Barta's bound for the XXZ model on a 13-site fragment of the simple cubic lattice

For 13 spins 1/2, H = Σ (SᵢˣSⱼˣ + SᵢʸSⱼʸ + 2 SᵢᶻSⱼᶻ) over 18 bonds: 1–2, 1–4, 2–3, 2–5, 3–8, 4–5, 4–7, 5–8, 6–7, 6–9, 6–11, 7–8, 7–10, 9–10, 9–12, 10–13, 11–12, 12–13. Bound the lowest energy E with total Sᶻ = 1/2, and the step from E to the lowest energy with Sᶻ = 3/2.

Bounds are rounded outwards (lower ones down, upper ones up) unless marked “about”, and the stars' minima are rounded down. Errors and the step's range come from the printed bounds.

Rotating the sublattice {2,4,6,8,10,12} by π about z (Marshall) makes every exchange element −1/2, so E ≥ min Hψ/ψ for any ψ > 0 on the 1716 configurations with 6 spins down. If a counts antiparallel bonds, ψ = 1 has Hψ/ψ = 9 − 1.5a. As a is at most 18 and averages 18×2×6×7/(13×12) = 126/13, −18 ≤ E ≤ −5.538.

Take ψ = tᵃ with t = 1.49. Exchanging an antiparallel bond's spins adds −½t^(the change in a) to the diagonal energy. The worst configuration at each a:
a | configurations | down spins of the worst | Hψ/ψ
18 | 1 | {2,4,6,8,10,12} | −9 − ½(8t⁻³ + 6t⁻⁴ + 4t⁻⁵) ≥ −11.091
16 | 6 | {1,3,5,6,10,12} | −7 − ½(4t⁻¹ + 2t⁻² + 6t⁻³ + 4t⁻⁴) ≥ −10.106
15 | 20 | {2,3,4,6,10,12} | −6 − ½(t³ + 1 + t⁻¹ + t⁻² + 8t⁻³ + 3t⁻⁴) ≥ −10.229
14 | 23 | {2,4,6,8,9,12} | −5 − ½(t⁴ + t + 3t⁻¹ + 6t⁻³ + 3t⁻⁴) ≥ −10.428
13 | 74 | {2,4,6,7,8,12} | −4 − ½(t⁵ + 1 + 4t⁻¹ + 3t⁻² + 3t⁻³ + t⁻⁴) ≥ −10.745
12 | 168 | {1,2,3,6,10,12} | −3 − ½(t⁴ + 2t³ + 2t⁻¹ + 4t⁻³ + 3t⁻⁴) ≥ −10.353
11 | 274 | {1,3,4,6,7,12} | −2 − ½(t⁴ + t³ + 2t + 1 + 4t⁻¹ + t⁻² + t⁻³) ≥ −9.828
10 | 357 | {2,4,6,7,8,11} | −1 − ½(t⁵ + t⁴ + t³ + 2t⁻¹ + 2t⁻² + 2t⁻³ + t⁻⁴) ≥ −10.316
9 | 326 | {2,4,6,7,9,10} | −½(t⁵ + t⁴ + 2t³ + 1 + 2t⁻¹ + t⁻² + t⁻³) ≥ −10.992
8 | 246 | {1,2,3,6,9,12} | 1 − ½(2t⁴ + 3t³ + t + 2t⁻¹) ≥ −10.307
7 | 138 | {1,4,6,7,8,11} | 2 − ½(t⁵ + t⁴ + 2t³ + t² + t + 1) ≥ −9.800
6 | 61 | {1,4,6,7,9,10} | 3 − ½(t⁵ + 2t⁴ + 3t³) ≥ −10.563
5 | 16 | {1…5,11} | 4 − ½(t⁵ + t² + 3t) ≥ −3.018
4 | 4 | {1,2,4,5,7,8} | 5 − ½(2t³ + 2t) ≥ 0.202
2 | 2 | {1…5,8} | 7 − ½(2t³) ≥ 3.692
So E ≥ −11.091. Raising t worsens the row a = 9, and lowering it a = 18. Numerically, those values of a hold 0.16% and 65% of the true state's weight.

For comparison, a star of d bonds with Sᶻ = m has its lowest level at −Δ/4 − ½√((d+1)²/4 + (Δ² − 1)m²) if |m| ≤ (d − 1)/2, where Δ = 2 is the zz coupling. Its polarized states, at Δd/4, lie higher. H is the sum of the stars of 3 bonds around {2,4,6,8,10,12}, with the minima −0.5 − ½√(2² + 3×1²), so E ≥ −6×1.823 = −10.938.

The eigenvector certifies −10.27937 ≤ E ≤ −10.27936. Barta's and Rayleigh's bounds, each optimized, with parameters counted after symmetry and errors relative to that upper end:
  tᵃ (1 parameter): −11.074 (7.7%) and −9.578 (6.8%)
  a factor per bond and site (9 parameters): −10.529 (2.4%) and −10.039 (2.3%)
  + pairs at distance 2 (16 parameters, 0.1 s): −10.416 (1.3%) and −10.202 (0.75%)
  + all pairs (22 parameters, 0.2 s): −10.382 (1.0%) and −10.246 (0.32%)
Rayleigh's best t is about 1.900, and at its unrounded value Barta's bound is about −32.7.

With 5 spins down, such functions give [−8.412, −8.002]. So by them alone the step lies between −8.412 + 10.246 = 1.834 and −8.002 + 10.382 = 2.38. That sector's eigenvector certifies [−8.03112, −8.03111], and the two eigenvectors narrow the difference to [2.24824, 2.24826].